Random isotopes in a harmonic chain of linked triangles: the zero-point energy

Atoms of mass 1 on the infinite chain of linked triangles (each triangle has a base AA and a tip B, and a link joins each base to the next) have one displacement x each. An A site (2/3 of all) has 1 tip bond, 1 base bond and 1 link bond, and a B site has 2 tip bonds. A bond costs ½K(x_i − x_j)², with K = 2 (tip), 4 (base) and 1 (link), and each site has a tether 4x². Independently, with probability 1/2, each A atom has its mass multiplied by 4.
Bound the quantum ground-state energy per atom, e, with ħ = 1.

Bounds and ranges, including those in percent, are rounded outwards (lower ends down, upper ends up). Gaps and other percentages come from the printed bounds.

Let ξ = 1 or 1/4 be the factor on an A atom's inverse mass, so that ξ_k = ⟨ξᵏ⟩ = 5/8, 17/32, 65/128, 257/512. With D the force-constant matrix in mass-weighted coordinates, e = ½ tr √D per atom. This is 1.847053 to 1.847054 if every ξ = 1, and 1.210789 to 1.210790 if every ξ = 1/4. It is jointly concave in the ξ's and, as a trace norm, jointly convex in their square roots. By Jensen's inequality, the uniform crystal with ξ = 5/8 gives e ≤ 1.5804, and that with ξ = 9/16 = ⟨√ξ⟩² gives e ≥ 1.5287. With Φ the force constants, D has the spectrum of D′ = √Φ M⁻¹ √Φ, which is linear in the ξ's. Raising one ξ lowers D′^(−1/2), and with it the slope of e in any other, so e is also concave in the probability. Two pure domains thus give e ≥ 1/2 × 1.847053 + 1/2 × 1.210789 ≥ 1.5289.

At most μ₀ = 1 mode per atom can have ω > 0. The moments μ_k = tr Dᵏ per atom are sums over closed walks on the atoms. Staying has the weight 15/m on A and 12/m on B, and stepping along a bond −K/m. Using one A atom j times brings a factor ξ_j:
μ₁ = 4 + 10ξ₁ = 41/4
μ₂ = 48 + (16/3)ξ₁ + 150ξ₂ + (34/3)ξ₁² = 13003/96
μ₃ = 576 + 96ξ₁ + 120ξ₂ − 32ξ₁² + 2250ξ₃ + 510ξ₁ξ₂ = 255893/128
μ₄ = 6912 + 1536ξ₁ + (5824/3)ξ₂ − (1472/3)ξ₁² + 2400ξ₃ − (3296/3)ξ₁ξ₂ + 33750ξ₄ + 10200ξ₁ξ₃ + (15814/3)ξ₂² + (128/3)ξ₁²ξ₂ = 15995091/512

Now 2e sums ω over the modes, and μ_k sums ω²ᵏ. By Hölder's inequality, e ≤ ½√(μ₀μ₁) ≤ 1.6008 and e ≥ ½√(μ₁³/μ₂) ≥ 1.4098. Polynomials that are nonnegative for ω ≥ 0 and have no odd power beyond ω, summed over the modes, do better:
(ω − 2)²(ω − 4)²(ω² + 12ω + 44) = ω⁶ − 48ω⁴ + 1200ω² − 3456ω + 2816 ≥ 0, so 6912e ≤ 2816μ₀ + 1200μ₁ − 48μ₂ + μ₃, or e ≤ 1.5356.
ω(ω − 3)²(ω − 4)²(61ω³ + 854ω² + 4309ω + 8232) = 61ω⁸ − 3194ω⁶ + 64621ω⁴ − 762480ω² + 1185408ω ≥ 0, so 2370816e ≥ 762480μ₁ − 64621μ₂ + 3194μ₃ − 61μ₄, or e ≥ 1.4941.

Such polynomials with n double roots need the moments up to μ_2n, and the best roots are Gauss nodes. The moments are exact, from an expansion in the fluctuations of ξ with the listed number of terms.
n | μ_2n/μ_(2n−1) | terms | e ≥ | e ≤ | gap/upper bound | seconds from n − 1 to n
2 | 15.6 | 209 | 1.4990 | 1.5352 | 2.4% | 0.002
3 | 16.7 | 607 | 1.5247 | 1.5300 | 0.35% | 0.002
4 | 17.4 | 1564 | 1.52859 | 1.52960 | 0.066% | 0.004
5 | 17.9 | 3652 | 1.529305 | 1.529515 | 0.014% | 0.006
6 | 18.3 | 8240 | 1.529457 | 1.529504 | 0.0031% | 0.01
7 | 18.5 | 17816 | 1.529491 | 1.529502 | 0.00072% | 0.03
In all, 1.529491 ≤ e ≤ 1.529502.

The random mixture lies 0.037% to 0.039% above two pure domains, so zero-point motion strictly favours demixing. At other probabilities, with n = 13:
probability | μ₁ | μ₂ | e ≥ | e ≤ | excess over domains
0.1 | 13.25 | 198.57 | 1.783635 | 1.783636 | 0.011% to 0.012%
0.25 | 12.125 | 67069/384 | 1.688422 | 1.688423 | 0.025% to 0.026%
0.75 | 8.375 | 37261/384 | 1.370289 | 1.370290 | 0.031% to 0.032%
0.9 | 7.25 | 74.368 | 1.274624 | 1.274625 | 0.016% to 0.017%